CO₃²⁹⁺ as a regular tetrahedron: a lower bound from the local energy of a combination of Slater functions

An electron moves around these fixed nuclei, with positions (x, y, z) in bohr:
  1: charge 6 at (0.351, 0, 0.248)
  2: charge 8 at (0.051, 0.3, −0.176)
  3: charge 8 at (0.051, −0.3, −0.176)
  4: charge 8 at (−0.249, 0, 0.248)
E is the ground-state energy. In atomic units, without the constant repulsion between the nuclei, H = −∇²/2 + V, where V is the sum over the nuclei of −(charge)/(distance from the nucleus). Write Δ for ∇².
A variational calculation with many Gaussians gives E ≈ −73.76 (computed). The task is to prove a lower bound without a basis set.

Terms that are alike share a coefficient, and are written as sums:
  Σ is over all the nuclei
  Σ_A is over nucleus 1
  Σ_B is over nuclei 2, 3 and 4
  Σ_K is over the pairs (1, 2), (1, 3) and (1, 4), 0.60 apart
  Σ_L is over the pairs (2, 3), (2, 4) and (3, 4), 0.60 apart
  Σ_T is over the triples (1, 2, 3), (1, 2, 4) and (1, 3, 4)
  Σ_U is over the triple (2, 3, 4)
Inside a sum, a, b and d are the electron's distances from the first, second and third nucleus. So |∇a| = 1 and Δa = 2/a, and c = ∇a·∇b is the cosine of the angle between the directions to the two nuclei. Also r² = x² + y² + z².

For a positive function P, which may have cusps but no kink across a surface, the local energy of φ = P is
  W = Hφ/φ = V − ΔP/(2P).
For any state ψ, integration by parts gives ⟨ψ|H − W|ψ⟩ = ∫|∇ψ − ψ∇φ/φ|²/2 ≥ 0, so E ≥ inf W (Barta's inequality). If P is a linear combination of fixed functions, W ≥ a given bound is one linear constraint on the coefficients for each point, so the best bound comes from linear programs, and needs no integrals. Only a few constraints are active. Adding a multiple of f to P changes W at the rate ((V − W)f − Δf/2)/P. The sum of these rates, weighted by the active constraints' Lagrange multipliers, is the rate at which the best bound starts to change, so it gives the coefficient's sign. The exception is an f that outgrows P far away, as a negative coefficient would then make P negative. Limits are for ε → 0⁺. Where W diverges, the constraint is that its leading coefficient is not negative, and the rates are those of that coefficient. The rates use the printed coefficients. Multipliers and optimized values are only computed. The multipliers add up to 1, apart from those where W diverges, and negligible ones are left out. “Proved” means that P > 0 and W ≥ the bound were verified for all configurations by interval arithmetic on boxes, with 1/r as a coordinate far away, and with each pole bounded through its coefficient. Proved bounds are rounded down, and the gaps and their percentages come from the bounds and E as printed.

Far away, W tends to −k²/2 if P falls off as exp(−kr), so the bound can only approach E if k ≤ √(−2E) ≈ 12.1. Start with equal orbitals on all the nuclei, P = Σ(exp(−11a)). At a nucleus, W has a pole with coefficient 11/P minus the charge. For one nucleus of each kind:
  nucleus 1: P ≈ 1.004, coefficient 4.956
  nucleus 2: P ≈ 1.004, coefficient 2.956
No pole is negative, and E ≥ −113 is proved, which leaves a gap of 39 to the computed E. W is lowest at (0.03, 0, 0.02), 0.36 from nuclei 2, 3 and 4, which is constraint (1).

Each new term comes from a scan of simple ones, with exponents and constants sized from the variational calculation. Every candidate in turn is added, with all the coefficients roughly optimized, and is set aside if that fails or makes them very large. One of the rest is picked by how close its bound comes to the computed E, with a penalty for a long formula. The other candidates shown are sampled afterwards, favouring those that gain, but leaving out any that beat it or nearly tie. Pairs of the candidates shown are tried too, though some may be skipped. A pair is kept only if it looks clearly better than those tried that include the term picked and have no tiny coefficient. The search also tries dropping a term that it added earlier. These tries are reported only when they are adopted.

Round 1. About 70 candidates are tried for a term βf, including these:
  f = Σ_K(exp(−11a − 5.5b)), Δf = Σ_K((−22/a − 11/b + 151.25 + 121c) exp(−11a − 5.5b)).
  f = Σ_T((a + b + d) exp(−3.7a − 3.7b − 3.7d)).
  f = Σ_A(a² exp(−11a)), Δf = Σ_A((6 − 66a + 121a²) exp(−11a)). It outgrows P far away, so β ≥ 0.
  f = Σ_K((a − b)² exp(−5.5a − 5.5b)), Δf = Σ_K((4(a − b)/a − 11(a − b)²/a − 4(a − b)/b − 11(a − b)²/b + 4(1 − c) + 60.5(1 + c)(a − b)²) exp(−5.5a − 5.5b)).
With all the coefficients optimized again:
  f | rate at (1) | best β | bound
  Σ_K(exp(−11a − 5.5b)) | 1.1 | 1.8 | −112
  Σ_T((a + b + d) exp(−3.7a − 3.7b − 3.7d)) | 38 | 6.7 | −83
  Σ_A(a² exp(−11a)) | 0.99 | 57 | −101
  Σ_K((a − b)² exp(−5.5a − 5.5b)) | −1.7 | −10 | −107
Keep Σ_T((a + b + d) exp(−3.7a − 3.7b − 3.7d)), so that P = Σ(exp(−11a)) + β Σ_T((a + b + d) exp(−3.7a − 3.7b − 3.7d)).
With β = 7, E ≥ −83.1 is proved, which leaves a gap of 9.3.
At the optimum, the active constraint is:
  (1) (−0.21, 0, 0.12), 0.13 from nucleus 4: multiplier 1

Round 2. About 70 candidates are tried for a term γf, including these:
  f = Σ_K(exp(−5.5a − 5.5b)/(a + b)), Δf = Σ_K((−11/(a(a + b)) − 11/(b(a + b)) + 60.5(1 + c)/(a + b) − 2/(a(a + b)²) − 2/(b(a + b)²) + 22(1 + c)/(a + b)² + 4(1 + c)/(a + b)³) exp(−5.5a − 5.5b)).
  f = Σ_L((a − b) exp(−11a) + (b − a) exp(−11b)), Δf = Σ_L((2/a − 2/b − 44 + 22b/a + 121a − 121b + 22c) exp(−11a) + (−2/a + 2/b − 44 + 22a/b − 121a + 121b + 22c) exp(−11b)).
  f = Σ_L(ab exp(−5.5a − 5.5b)), Δf = Σ_L((2a/b + 2b/a − 11a(2 + c) − 11b(2 + c) + 2c + 60.5ab(1 + c)) exp(−5.5a − 5.5b)). It outgrows P far away, so γ ≥ 0.
  f = Σ_L(exp(−2.2a − 8.8b) + exp(−8.8a − 2.2b)), Δf = Σ_L((−4.4/a − 17.6/b + 4.84(17 + 8c)) exp(−2.2a − 8.8b) + (−17.6/a − 4.4/b + 4.84(17 + 8c)) exp(−8.8a − 2.2b)).
With all the coefficients optimized again:
  f | rate at (1) | best γ | bound
  Σ_K(exp(−5.5a − 5.5b)/(a + b)) | −0.71 | no gain (meaning under about 1% of what is left to gain)
  Σ_L((a − b) exp(−11a) + (b − a) exp(−11b)) | 13 | 0.28 | −79.0
  Σ_L(ab exp(−5.5a − 5.5b)) | −0.13 | no gain
  Σ_L(exp(−2.2a − 8.8b) + exp(−8.8a − 2.2b)) | 9.2 | 0.94 | −78.5
Keep Σ_L(exp(−2.2a − 8.8b) + exp(−8.8a − 2.2b)), so that P = Σ(exp(−11a)) + β Σ_T((a + b + d) exp(−3.7a − 3.7b − 3.7d)) + γ Σ_L(exp(−2.2a − 8.8b) + exp(−8.8a − 2.2b)).
With γ = 1 and β = 7, E ≥ −78.6 is proved, which leaves a gap of 4.8.
At the optimum, the active constraints are:
  (1) (0.18, 0.38, −0.14), 0.16 from nucleus 2: multiplier 0.74
  (2) (−0.3, 0, 0.02), 0.23 from nucleus 4: multiplier 0.26

Round 3. About 70 candidates are tried for a term δf, including these:
  f = Σ_L(exp(−11b)/(0.2 + a) + exp(−11a)/(0.2 + b)), Δf = Σ_L((−22/(a(0.2 + b)) + 121/(0.2 + b) − 2/(b(0.2 + b)²) + 22c/(0.2 + b)² + 2/(0.2 + b)³) exp(−11a) + (−22/(b(0.2 + a)) + 121/(0.2 + a) − 2/(a(0.2 + a)²) + 22c/(0.2 + a)² + 2/(0.2 + a)³) exp(−11b)).
  f = Σ_K(ab exp(−10a − 10b)), Δf = Σ_K((2a/b + 2b/a − 20a(2 + c) − 20b(2 + c) + 2c + 200ab(1 + c)) exp(−10a − 10b)).
  f = Σ_A(exp(−20a)), Δf = Σ_A((400 − 40/a) exp(−20a)).
  f = Σ_B(exp(−11a)/(0.5 + a)), Δf = Σ_B((−22/(a(0.5 + a)) + 121/(0.5 + a) − 2/(a(0.5 + a)²) + 22/(0.5 + a)² + 2/(0.5 + a)³) exp(−11a)).
  f = Σ_L(exp(−11a − 5.5b) + exp(−5.5a − 11b)), Δf = Σ_L((−22/a − 11/b + 151.25 + 121c) exp(−11a − 5.5b) + (−11/a − 22/b + 151.25 + 121c) exp(−5.5a − 11b)).
  f = Σ_U(abd exp(−3.7a − 3.7b − 3.7d)).
With all the coefficients optimized again:
  f | rates at (1), (2) | weighted sum | best δ | bound
  Σ_L(exp(−11b)/(0.2 + a) + exp(−11a)/(0.2 + b)) | −4.7, −6.6 | −5.2 | −0.40 | −76.3
  Σ_K(ab exp(−10a − 10b)) | 0.0017, −0.0024 | 0.00063 | no gain
  Σ_A(exp(−20a)) | −0.0047, −0.00054 | −0.0036 | no gain
  Σ_B(exp(−11a)/(0.5 + a)) | −3.9, −8.0 | −5.0 | −0.23 | −77.2
  Σ_L(exp(−11a − 5.5b) + exp(−5.5a − 11b)) | −0.93, −0.19 | −0.74 | −12 | −76.8
  Σ_U(abd exp(−3.7a − 3.7b − 3.7d)) | 0.00095, 0.032 | 0.0090 | no gain
Keep Σ_L(exp(−11b)/(0.2 + a) + exp(−11a)/(0.2 + b)), so that P = Σ(exp(−11a)) + β Σ_T((a + b + d) exp(−3.7a − 3.7b − 3.7d)) + γ Σ_L(exp(−2.2a − 8.8b) + exp(−8.8a − 2.2b)) + δ Σ_L(exp(−11b)/(0.2 + a) + exp(−11a)/(0.2 + b)).
With δ = −0.4, γ = 1.7 and β = 3.4, E ≥ −76.4 is proved, which leaves a gap of 2.6.
At the optimum, the active constraints are:
  (1) (−0.1, 0, −0.07), 0.35 from nuclei 2, 3 and 4: multiplier 0.61
  (2) (0.126, 0.303, −0.125), 0.091 from nucleus 2: multiplier 0.39
  (3) (ε − 0.249, 0, 0.248), on nucleus 4: the coefficient of 1/ε in W, multiplier 0.41

Round 4. So far k = 11. Try other values in P = Σ(exp(−ka)) + β Σ_T((a + b + d) exp(−ka/3 − kb/3 − kd/3)) + γ Σ_L(exp(−0.8ka − 0.2kb) + exp(−0.2ka − 0.8kb)) + δ Σ_L(exp(−kb)/(0.2 + a) + exp(−ka)/(0.2 + b)), with k/3 rounded up to two digits, optimizing the coefficients for each:
  k = 8.7: −78.92
  k = 9.7: set aside (meaning that the optimization failed, or made a coefficient far larger)
  k = 10: set aside
  k = 11: −76.31
  k = 12: −79.94
So k stays at 11.

Round 5. About 70 candidates are tried for a term ηf, including these:
  f = Σ_K((a − b)² exp(−5.5a − 5.5b)).
  f = Σ_B(a exp(−20a)), Δf = Σ_B((2/a − 80 + 400a) exp(−20a)).
  f = Σ_K(exp(−2.2a − 8.8b)), Δf = Σ_K((−4.4/a − 17.6/b + 4.84(17 + 8c)) exp(−2.2a − 8.8b)).
  f = exp(−11√(0.1 + r²)), Δf = (121r²/(0.1 + r²) + 11r²/((0.1 + r²)√(0.1 + r²)) − 33/√(0.1 + r²)) exp(−11√(0.1 + r²)).
  f = Σ_K(exp(−11a − 5.5b)).
  f = Σ_L((a + b)² exp(−5.5a − 5.5b)), Δf = Σ_L((4(a + b)/a − 11(a + b)²/a + 4(a + b)/b − 11(a + b)²/b + 4(1 + c) − 44(1 + c)(a + b) + 60.5(1 + c)(a + b)²) exp(−5.5a − 5.5b)). It outgrows P far away, so on its own it needs η ≥ 0.
With all the coefficients optimized again:
  f | rates at (1), (2), (3) | weighted sum | best η | bound
  Σ_K((a − b)² exp(−5.5a − 5.5b)) | −0.12, 0.44, 0.010 | 0.10 | 5.2 | −75.94
  Σ_B(a exp(−20a)) | −0.29, 2.0, −0.97 | 0.21 | no gain
  Σ_K(exp(−2.2a − 8.8b)) | −2.4, 6.2, 0.18 | 1.0 | 0.25 | −76.19
  exp(−11√(0.1 + r²)) | 2.8, −0.58, −0.043 | 1.5 | 0.13 | −76.14
  Σ_K(exp(−11a − 5.5b)) | −0.17, −0.047, −0.0041 | −0.12 | −0.38 | −76.27
  Σ_L((a + b)² exp(−5.5a − 5.5b)) | 1.1, −0.98, −0.17 | 0.22 | 0.29 | −76.29
Some of their pairs, including the one that looked best, as ηf + ζg:
  f | g | best η, ζ | bound
  Σ_K((a − b)² exp(−5.5a − 5.5b)) | Σ_L((a + b)² exp(−5.5a − 5.5b)) | 5.2, 0.52 | −75.82
  Σ_K(exp(−2.2a − 8.8b)) | Σ_L((a + b)² exp(−5.5a − 5.5b)) | 0.29, 1.2 | −75.99
  Σ_K((a − b)² exp(−5.5a − 5.5b)) | exp(−11√(0.1 + r²)) | 5.1, 0.30 | −75.65
  Σ_K(exp(−2.2a − 8.8b)) | exp(−11√(0.1 + r²)) | 0.38, 1.5 | −75.39
Keep Σ_K(exp(−2.2a − 8.8b)) and exp(−11√(0.1 + r²)), so that P = Σ(exp(−11a)) + β Σ_T((a + b + d) exp(−3.7a − 3.7b − 3.7d)) + γ Σ_L(exp(−2.2a − 8.8b) + exp(−8.8a − 2.2b)) + δ Σ_L(exp(−11b)/(0.2 + a) + exp(−11a)/(0.2 + b)) + η Σ_K(exp(−2.2a − 8.8b)) + ζ exp(−11√(0.1 + r²)).
With ζ = 1.5, η = 0.4, δ = −0.4, γ = 1.72 and β = 3.5, E ≥ −75.43 is proved, which leaves a gap of 1.7.

In all, P = Σ(exp(−11a)) + 3.5 Σ_T((a + b + d) exp(−3.7a − 3.7b − 3.7d)) + 1.72 Σ_L(exp(−2.2a − 8.8b) + exp(−8.8a − 2.2b)) − 0.4 Σ_L(exp(−11b)/(0.2 + a) + exp(−11a)/(0.2 + b)) + 0.4 Σ_K(exp(−2.2a − 8.8b)) + 1.5 exp(−11√(0.1 + r²))
gives E ≥ −75.43. The gap is 2.3% of the binding energy, −E.